Three lower bounds compared for a quartic potential in three dimensions

(a) A particle in three dimensions has H = −∇² + V with V = r⁴ (ħ²/2m = 1). E₀ is its lowest energy. Bound E₀ by a solvable potential, by a factorization and by Temple's inequality.
(b) E₀ is its lowest energy with angular momentum ℓ = 1. The rest is as in (a).

Bounds are rounded outwards (lower ones down, upper ones up), and energy variances are rounded up. Gaps, percentages and ratios of misses come from the rounded numbers as printed.

(a) The ground state has no node, so work among radial states. Here ∇²ψ = ψ″ + 2ψ′/r, with weight r².

The harmonic potential V₀ = 9r²/4 has levels eₙ = (3/2)(4n + 3). Since
  V − V₀ + 81/64 = r⁴ − 9r²/4 + 81/64 = (r² − 9/8)² ≥ 0
min–max gives E₀ ≥ 9/2 − 81/64 = 207/64.

For real W(r), integrating ‖ψ′ + Wψ‖² by parts gives H = A†A + U, with A = d/dr + W and U = V + div W − W², where div W = W′ + 2W/r (it is enough to treat ψ that vanish near r = 0). As A†A ≥ 0, E₀ ≥ inf U, and a number lies under U if the difference can be written with no negative term. With W = br² + ar, U = (1 − b²)r⁴ − 2abr³ − a²r² + 4br + 3a, and inf U is largest near a = 1.19 and b = 0.354. For W = 3r²/8 + 19r/16,
  div W = 3r/2 + 57/16 and W² = 9r⁴/64 + 57r³/64 + 361r²/256
  U = 55r⁴/64 − 57r³/64 − 361r²/256 + 3r/2 + 57/16
  U − 53/15 = (r − 7/6)²(55r²/64 + 107r/96 + 1/48) + 109r/3456 + 7/8640 ≥ 0
so E₀ ≥ 53/15 > 3.5333.

Let E₁ be the next level in this sector. The harmonic potential V₀ = 4r² has levels eₙ = 2(4n + 3). Since
  V − V₀ + 4 = r⁴ − 4r² + 4 = (r² − 2)² ≥ 0
min–max gives E₁ ≥ 14 − 4 = 10. If E₁ ≥ ρ, then (H − E₀)(H − ρ) ≥ 0, so a state of mean energy η < ρ and variance σ² gives Temple's bounds η − σ²/(ρ − η) ≤ E₀ ≤ η.

For ψ = (1 + 5r²/6)φ with φ = e^(−5r²/4), (H − 4)ψ = (5r⁶/6 − 101r⁴/24 + 5r² − 3/2)φ. Averaging over the normalized φ², ⟨rⁿ⁺²⟩/⟨rⁿ⟩ = (n + 3)/5, so ⟨r²⟩ = 3/5, ⟨r⁴⟩ = 3/5, ⟨r⁶⟩ = 21/25, ⟨r⁸⟩ = 189/125, ⟨r¹⁰⟩ = 2079/625 and ⟨r¹²⟩ = 27027/3125. Then
  ‖ψ‖² = ⟨25r⁴/36 + 5r²/3 + 1⟩ = 5/12 + 1 + 1 = 29/12
  (ψ, (H − 4)ψ) = ⟨25r⁸/36 − 385r⁶/144 − r⁴/24 + 15r²/4 − 3/2⟩ = 21/20 − 539/240 − 1/40 + 9/4 − 3/2 = −113/240
  ‖(H − 4)ψ‖² = ⟨25r¹²/36 − 505r¹⁰/72 + 15001r⁸/576 − 535r⁶/12 + 301r⁴/8 − 15r² + 9/4⟩ = 3003/500 − 23331/1000 + 315021/8000 − 749/20 + 903/40 − 9 + 9/4 = 3421/8000
so η = 4 + (−113/240)/(29/12) = 2207/580 and σ² = (3421/8000)/(29/12) − (113/580)² < 0.139. Thus E₀ ≥ 2207/580 − 0.139/(10 − 2207/580) > 3.7827.

So 3.7827 ≤ E₀ ≤ 3.8052, a gap of 0.59% of the zero-point energy. Numerically (uncertified) E₀ ≈ 3.79967. On the same scale the lower bounds 3.2343, 3.5333 and 3.7827 miss it by 15%, 7.0% and 0.45%, and the upper by 0.15%. Here Temple's inequality comes 0.26637/0.01697 ≈ 16 times closer than the factorization.

(b) Writing ψ = rYf(r), with Y a spherical harmonic, makes f a radial function in 5 dimensions, with ∇²f = f″ + 4f′/r and weight r⁴.

The harmonic potential V₀ = 25r²/9 has levels eₙ = (5/3)(4n + 5). Since
  V − V₀ + 35/18 = r⁴ − 25r²/9 + 35/18 = (r² − 25/18)² + 5/324 ≥ 0
min–max gives E₀ ≥ 25/3 − 35/18 = 115/18.

For real W(r), integrating ‖f′ + Wf‖² by parts gives H = A†A + U, with A = d/dr + W and U = V + div W − W², where div W = W′ + 4W/r (it is enough to treat f that vanish near r = 0). With W = br² + a, U = (1 − b²)r⁴ − 2abr² + 6br − a² + 4a/r, and inf U is largest near a = 0.773 and b = 0.984. For W = 29r²/30 + 4/5,
  div W = 29r/5 + 16/(5r) and W² = 841r⁴/900 + 116r²/75 + 16/25
  U = 59r⁴/900 − 116r²/75 + 29r/5 − 16/25 + 16/(5r)
  r(U − 137/20) = 59r⁵/900 − 116r³/75 + 29r²/5 − 749r/100 + 16/5 = (r − 1)²[(59/900)r(r − 2)² + (59/150)(r − 5/2)² + 319r/900 + 47/300] + (637/1800)(r − 9/7)² ≥ 0
so E₀ ≥ 137/20 = 6.85.

The harmonic potential V₀ = 4r² has levels eₙ = 2(4n + 5). Since
  V − V₀ + 4 = r⁴ − 4r² + 4 = (r² − 2)² ≥ 0
min–max gives E₁ ≥ 18 − 4 = 14.

For f = (1 + 2r²/3)φ with φ = e^(−5r²/4), (H − 7)f = (2r⁶/3 − 19r⁴/6 + 49r²/12 − 7/6)φ. Averaging over the normalized φ², ⟨rⁿ⁺²⟩/⟨rⁿ⟩ = (n + 5)/5, so ⟨r²⟩ = 1, ⟨r⁴⟩ = 7/5, ⟨r⁶⟩ = 63/25, ⟨r⁸⟩ = 693/125, ⟨r¹⁰⟩ = 9009/625 and ⟨r¹²⟩ = 27027/625. Then
  ‖f‖² = ⟨4r⁴/9 + 4r²/3 + 1⟩ = 28/45 + 4/3 + 1 = 133/45
  (f, (H − 7)f) = ⟨4r⁸/9 − 13r⁶/9 − 4r⁴/9 + 119r²/36 − 7/6⟩ = 308/125 − 91/25 − 28/45 + 119/36 − 7/6 = 511/1500
  ‖(H − 7)f‖² = ⟨4r¹²/9 − 38r¹⁰/9 + 557r⁸/36 − 329r⁶/12 + 385r⁴/16 − 343r²/36 + 49/36⟩ = 12012/625 − 38038/625 + 42889/500 − 6909/100 + 539/16 − 343/36 + 49/36 = 17017/30000
so η = 7 + (511/1500)/(133/45) = 13519/1900 and σ² = (17017/30000)/(133/45) − (219/1900)² < 0.179. Thus E₀ ≥ 13519/1900 − 0.179/(14 − 13519/1900) > 7.0892.

So 7.0892 ≤ E₀ ≤ 7.1153, a gap of 0.37% of the height above the bottom of the well. Numerically (uncertified) E₀ ≈ 7.10844. On the same scale the lower bounds 6.3888, 6.8500 and 7.0892 miss it by 10%, 3.6% and 0.27%, and the upper by 0.097%. Here Temple's inequality comes 0.25844/0.01924 ≈ 13 times closer than the factorization.